Quantum energy of scalar vibrations on a three-dimensional net with coordination 4, 5 and 6 at T = 1/10

The infinite net has sites A, B, C and D in each cell (r₁,r₂,r₃). The bonds are A–A(1,0,0), A–B, A–C, A–C(0,1,−1), A–D(0,0,−1), B–B(1,0,0), B–C(0,1,0), B–D, C–D, D–D(1,0,0) and their translates, where a bare letter means cell 0. Each site has one displacement u, with mass 1. Bonds have energy ½κ(u − u′)², with κ = 1 on every bond. With ħ and Boltzmann's constant 1, bound W, the excess of the quantum over the classical mean energy per mode.

Bounds are rounded outwards (lower ones down, upper ones up), and the gaps between them come from the printed numbers.

W is the mean of g = T(y coth y − 1), y = 5√x, over the eigenvalues x = ω² of D, the matrix of force constants. As a sum of 2Tx/(x + ν²) over Matsubara frequencies ν, g(x) has derivatives of alternating sign. The absolute entries of D map the site weights (2, 1, 1, 1) to (20, 11, 10, 11), at most 11 times as much, so x ≤ 11.

Summing the squares in a row of Dᵏ gives the diagonal of D²ᵏ.
At A, D²: 6² + 6×1² = 42; D⁴: 42² + 2×12² + 2×11² + 2×10² + 6×2² + 12×1² = 2530; D⁶: 318² + 2×121² + 2×104² + 2×86² + 4×33² + 2×31² + 2×18² + 6×16² + 4×15² + 4×5² + 6×3² + 16×2² + 12×1² = 176422.
At B and D, D²: 5² + 5×1² = 30; D⁴: 30² + 11² + 3×10² + 9² + 6×2² + 8×1² = 1434; D⁶: 200² + 104² + 88² + 2×86² + 70² + 2×33² + 31² + 2×30² + 29² + 16² + 4×15² + 3×14² + 2×5² + 2×4² + 6×3² + 13×2² + 8×1² = 85972.
At C, D²: 4² + 4×1² = 20; D⁴: 20² + 2×10² + 2×9² + 2×2² + 14×1² = 784; D⁶: 118² + 2×86² + 2×70² + 2×29² + 4×16² + 4×15² + 6×14² + 6×4² + 2×3² + 12×2² + 18×1² = 43478.

For k = 0, 1, …, the moments mₖ = ⟨xᵏ⟩ begin 1, 5, 61/2, 209, 3091/2, 12060, 97961, 820825. The means of (11 − x)xᵏ begin 6, 49/2, 253/2, 1507/2, 9881/2, 34699.

A Gauss, Radau or Lobatto rule replaces the spectrum by a few weighted nodes with the same moments up to order K, fixing none, one or both ends of x's range as nodes. The others are the roots of a polynomial that is orthogonal under the weight which vanishes at those ends. The rule integrates a Hermite interpolant of g, whose remainder has one sign, so rules with a node at 0 give lower bounds and the others upper bounds.
K = 1: Lobatto gives (6/11) g(0) + (5/11) g(11), so W ≥ 0.708.
   Gauss gives g(5), so W ≤ 1.019.
K = 2: Radau gives (11/61) g(0) + (50/61) g(61/10), so W ≥ 0.930.
   Radau gives (72/83) g(49/12) + (11/83) g(11) ≈ 0.790 + 0.207, so W ≤ 0.997.
K = 3: Lobatto gives (635/5566) g(0) + 0.8130 g(253/49) + (459/6292) g(11) ≈ 0 + 0.842 + 0.114, so W ≥ 0.956.
   Gauss, from the roots of 22x² − 226x + 459, gives 0.5290 g(2.787) + 0.4710 g(7.486) ≈ 0.389 + 0.597, so W ≤ 0.986.
K = 4: Radau, from the roots of 153x² − 1804x + 4609, gives (511/9218) g(0) + 0.6044 g(3.743) + 0.34018 g(8.0476) ≈ 0 + 0.524 + 0.448, so W ≥ 0.972.
   Radau, from the roots of 635x² − 5687x + 9834, gives 0.4105 g(2.341) + 0.55775 g(6.6146) + 0.03179 g(11) ≈ 0.273 + 0.661 + 0.050, so W ≤ 0.984.
K = 5: Lobatto, from the roots of 4917x² − 51449x + 114422, gives 0.03816 g(0) + 0.50675 g(3.2068) + 0.435714 g(7.25671) + 0.019374 g(11) ≈ 0 + 0.40306 + 0.54330 + 0.03019, so W ≥ 0.9765.
   Gauss, from the roots of 1533x³ − 23936x² + 106385x − 122274, gives 0.2616 g(1.783) + 0.5323 g(5.159) + 0.2061 g(8.672) ≈ 0.1485 + 0.5513 + 0.2829, so W ≤ 0.9827.
K = 6: Radau, from the roots of 122274x³ − 2130015x² + 11089406x − 16405643, gives 0.02248 g(0) + 0.36226 g(2.5312) + 0.46767 g(5.8910) + 0.14759 g(8.9977) ≈ 0 + 0.25195 + 0.52078 + 0.20660, so W ≥ 0.9793.
   Radau, from the roots of 192128x³ − 2694321x² + 10596709x − 10592702, gives 0.20085 g(1.5297) + 0.495350 g(4.52025) + 0.29346 g(7.9737) + 0.01034 g(11) ≈ 0.10412 + 0.47704 + 0.38499 + 0.01611, so W ≤ 0.9823.

Gaps are relative to the last row's midpoint, W ≈ 0.981, and some odd K are skipped.
K | W ≥ | W ≤ | gap/W
6 | 0.9793 | 0.9823 | 0.31%
7 | 0.9800 | 0.9819 | 0.19%
8 | 0.98075 | 0.98175 | 0.10%
10 | 0.98122 | 0.98160 | 0.039%
12 | 0.98137 | 0.98153 | 0.016%
14 | 0.981430 | 0.981496 | 0.0067%
16 | 0.981455 | 0.981484 | 0.0030%
These rules and 16 exact moments took 0.2 s. The Wigner–Kirkwood series begins 25/6 − 1525/36 + 130625/189 − 9659375/756 ≈ −12124, with growing terms. Over a range of T, K = 8 gives:
T | W ≥ | W ≤
2/5 | 0.699978 | 0.699982
1/5 | 0.88228 | 0.88249
1/10 | 0.98075 | 0.98175
1/20 | 1.0301 | 1.0318
1/40 | 1.0548 | 1.0568

The derivatives of √x and ln x alternate too, so the K = 16 rules put the zero-point energy per mode at 1.08124 ≤ ⟨ω⟩/2 ≤ 1.08146. For the classical free energy T⟨ln(ω/T)⟩ they give only the upper bound 0.3032, since the lower rule has a node at ω = 0.